Freezing one spin at a time: a lower bound for a C₁₆H₁₂ dication with two hexagons and one octagon in the Hubbard model

The neutral parent is C₁₆H₁₂, with the SMILES C1=Cc2ccccc2C=Cc2ccccc21. Its 16 carbons, numbered in that order, have one π orbital each, and the 18 bonds are 1–2–…–16, 1–16, 3–8 and 11–16. The Hamiltonian is H = −t Σ hᵢⱼ + U Σ nᵢ↑nᵢ↓, where hᵢⱼ = Σσ (c†ᵢσ cⱼσ + h.c.) hops along a bond. Here t = 1 and U = 2, so energies are in units of t.

We bound E₀, the lowest energy of this finite lattice model with 14 π electrons, from below using only 16×16 matrices.

Bounds are rounded outwards (lower ones down, upper ones up), unless marked “about”. Gaps and percentages come from the printed numbers.

The Hückel levels are ±2.356, ±2.127, ±1.576, ±1.477, ±1.197, ±1.095, ±0.747 and ±0.262, so 14 free electrons close a shell below a gap of 0.485. Minimizing the one-body part and the interaction separately gives about −21.15. From above, the best determinant found gives −14.997 and a matrix-product state of bond dimension 200 gives E₀ ≤ −15.956, a correlation energy of 0.959.

Every multiplet has a state with seven electrons of each spin. Write H = H↑ + H↓, where H↑ has the up spins' one-body terms and half of the interaction. The down electrons don't move in H↑ (a Falicov–Kimball model), so its minimum is found by freezing them on seven atoms, raising those by 1, and filling the lowest seven levels. H↓ has the same minimum. There are 11,440 patterns, in 2,860 symmetry classes, and all were bounded in interval arithmetic in 0.4 s. These are the lowest eight and the highest two. A bond is cut if just one of its ends holds a frozen electron.

frozen on | equivalent patterns | bonds cut | moving electrons there | energy ≥
{1, 5, 7, 9, 10, 12, 14} | 4 | 12 | 1.80 | −8.2124
{1, 3, 7, 9, 10, 12, 14} | 4 | 13 | 1.82 | −8.2054
{1, 3, 5, 7, 9, 10, 12} | 4 | 13 | 1.82 | −8.2045
{1, 2, 4, 6, 9, 11, 13} | 4 | 13 | 1.84 | −8.1986
{3, 5, 7, 9, 10, 12, 14} | 4 | 13 | 1.83 | −8.1954
{1, 2, 4, 6, 8, 10, 13} | 4 | 13 | 1.84 | −8.1940
{2, 3, 5, 7, 9, 10, 12} | 4 | 11 | 1.83 | −8.1877
{2, 3, 7, 9, 10, 12, 14} | 4 | 11 | 1.83 | −8.1847
{4, 5, 6, 7, 12, 13, 14} | 4 | 4 | 2.47 | −7.6833
{4, 5, 6, 7, 11, 12, 13} | 4 | 5 | 2.48 | −7.6776

With {1, 5, 7, 9, 10, 12, 14} frozen, the filled levels are −2.113, −1.911, −1.142, −1, −0.905, −0.748 and −0.393, and the next is 0.361. Before rounding, the filled levels add up to the table's first energy, so E₀ ≥ 2×(−8.2124) = −16.4248. That closes 91% of the distance from −21.15 to the upper bound and leaves 49% of the correlation energy.

Nothing yet makes the frozen and the moving electrons share one density, as the two spins do at Sᶻ = 0 in any multiplet. Adding Σ wᵢ(nᵢ↑ − nᵢ↓) to H↑ and subtracting it from H↓ leaves H unchanged, and keeps the halves mirror images. A moving electron now pays wᵢ and a frozen one −wᵢ. The table gives mean densities per spin and atom for the pattern above, each rounded on its own, and tuned values of w, with w₁ = 0.

equivalent atoms | frozen | moving | trial state | w
1, 2, 9, 10 | 3/4 | 0.32 | 0.40 | 0
3, 8, 11, 16 | 0 | 0.52 | 0.43 | 0.07
4, 7, 12, 15 | 1/2 | 0.44 | 0.47 | 0.06
5, 6, 13, 14 | 1/2 | 0.47 | 0.45 | 0.06

lowest patterns now | bonds cut | filled levels' sum ≥ | Σw over the pattern | energy ≥
{3, 5, 7, 8, 10, 12, 14} | 12 | −7.7732 | 0.38 | −8.1532
{1, 3, 4, 6, 8, 11, 15} | 13 | −7.7625 | 0.39 | −8.1525
{1, 4, 6, 8, 11, 13, 15} | 16 | −7.7702 | 0.38 | −8.1502
{3, 5, 7, 9, 10, 12, 14} | 13 | −7.8393 | 0.31 | −8.1493
{3, 4, 6, 8, 11, 13, 15} | 13 | −7.6989 | 0.45 | −8.1489
{1, 3, 4, 6, 8, 11, 13} | 13 | −7.7573 | 0.39 | −8.1473

So E₀ ≥ 2×(−8.1532) = −16.3064, and the gap shrinks by 25%, to 37% of the correlation energy. For other U and electron numbers N the same steps give:

U | N | a lowest pattern at w = 0 | bonds cut | E₀ ≥ | with tuned w | E₀ ≤ (determinant)
−4 | 14 | {1, 4, 6, 8, 11, 13, 15} | 16 | −38.991 | −38.906 | −35.607
0.5 | 14 | {1, 2, 6, 8, 9, 10, 11} | 8 | −19.766 | −19.713 | −19.611
4 | 14 | {1, 5, 7, 9, 10, 12, 14} | 12 | −13.607 | −13.363 | −10.035
8 | 14 | {1, 5, 7, 9, 10, 12, 14} | 12 | −10.760 | −10.499 | −6.512
16 | 14 | {2, 4, 5, 6, 10, 12, 14} | 10 | −8.999 | −8.554 | −4.921
2 | 12 | {1, 2, 4, 7, 9, 10} | 8 | −16.690 | −16.354 | −15.137
2 | 16 | {1, 3, 5, 7, 9, 11, 13, 15} | 18 | −15.544 | −15.544 | −13.720